Inner projections for two electrons on a ring, with truncated Coulomb repulsion

Two spin-polarized electrons on a ring have H = ½(p₁² + p₂²) + V, with V = 8/(0.5 + r) along the chord r, for unit radius. E is the second level with total angular momentum 1.

Bounds are rounded outwards (lower ones down, upper ones up). Gaps come from the printed numbers.

Write the state as f(r) times the free state with momenta 0 and 1. On f, H = 1/2 + K + V, and means ⟨…⟩ have the weight r²/(4 − r²)^(1/2) on [0, 2]. Here Krᵏ = ¼k(k + 2) rᵏ − k(k + 1) rᵏ⁻², so Kr² = −6 + 2r² and Kr³ = −12r + (15/4)r³. Its levels are 0, 2, 6, 12, 20, … ⟨Krᵏ⟩ = 0 and ⟨r⟩ = μ = (16/3)/π ≈ 1.697653 give ⟨r²⟩ = 3, ⟨r³⟩ = (16/5)μ, ⟨r⁴⟩ = 10, ⟨r⁵⟩ = (384/35)μ, ⟨r⁶⟩ = 35 and ⟨r⁷⟩ = (4096/105)μ.

Schwarz's inequality gives V ≥ |g⟩⟨g|/⟨g²/V⟩ for any g. Choosing g = (K − ε)f makes this weaker repulsion solvable: it lifts as many of K's levels above ε as the quadratic form G = ⟨fg⟩ + ⟨g²/V⟩ has negative directions. Try f = 1 − (1/3)r², with Kf = 2 − (2/3)r² and 1/V = (0.5 + r)/8:
⟨f²⟩ = ⟨1 − (2/3)r² + (1/9)r⁴⟩ = 1 − 2 + 10/9 = 1/9
⟨(0.5 + r)f²⟩ = ⟨1/2 + r − (1/3)r² − (2/3)r³ + (1/18)r⁴ + (1/9)r⁵⟩ = 1/18 + (3/35)μ.
So G ≈ 0.025134(ε − 2)² − 0.11111(ε − 2), negative from 2.000 to 6.421. K's next level is 6, so this proves only E − 1/2 ≥ 6.

At ε = 6.677, two of three levels must be lifted:
f = 1 − 1.332r² + 0.5533r³
g = 1.315 − 6.6396r + 6.229764r² − 1.6195091r³
⟨fg⟩ ≈ −0.02243
⟨g²/V⟩ ≈ 0.01181;
f = 1 + 1.418r² − 0.9344r³
g = −15.185 + 11.2128r − 6.631986r² + 2.7349888r³
⟨fg⟩ ≈ −2.93137
⟨g²/V⟩ ≈ 2.93106.
G ≈ [[−0.01062, −5.32×10⁻⁷], [−5.32×10⁻⁷, −0.00031]] is negative definite, so E − 1/2 ≥ 6.677. Bazley's projection on 2, 3, 4, 8 and 16 of K's eigenfunctions gives 6.000, 6.6735, 6.6762, 6.67836 and 6.6785543.

Building f from the first n of 1, r², r³, …, with Rayleigh–Ritz in the same, encloses E − 1/2. Gaps are relative to V's shift of this level, about 4.68.
n | lower | upper | gap | time
3 | 6.6774 | 6.6792 | 0.038% | 10 ms
4 | 6.67817 | 6.67870 | 0.011% | 20 ms
6 | 6.678549 | 6.678566 | 0.00036% | 30 ms
8 | 6.67856371 | 6.67856422 | 1.1×10⁻⁵% | 40 ms
12 | 6.67856418915 | 6.67856418955 | 8.5×10⁻⁹% | 80 ms
So 7.17856418915 ≤ E ≤ 7.17856418955.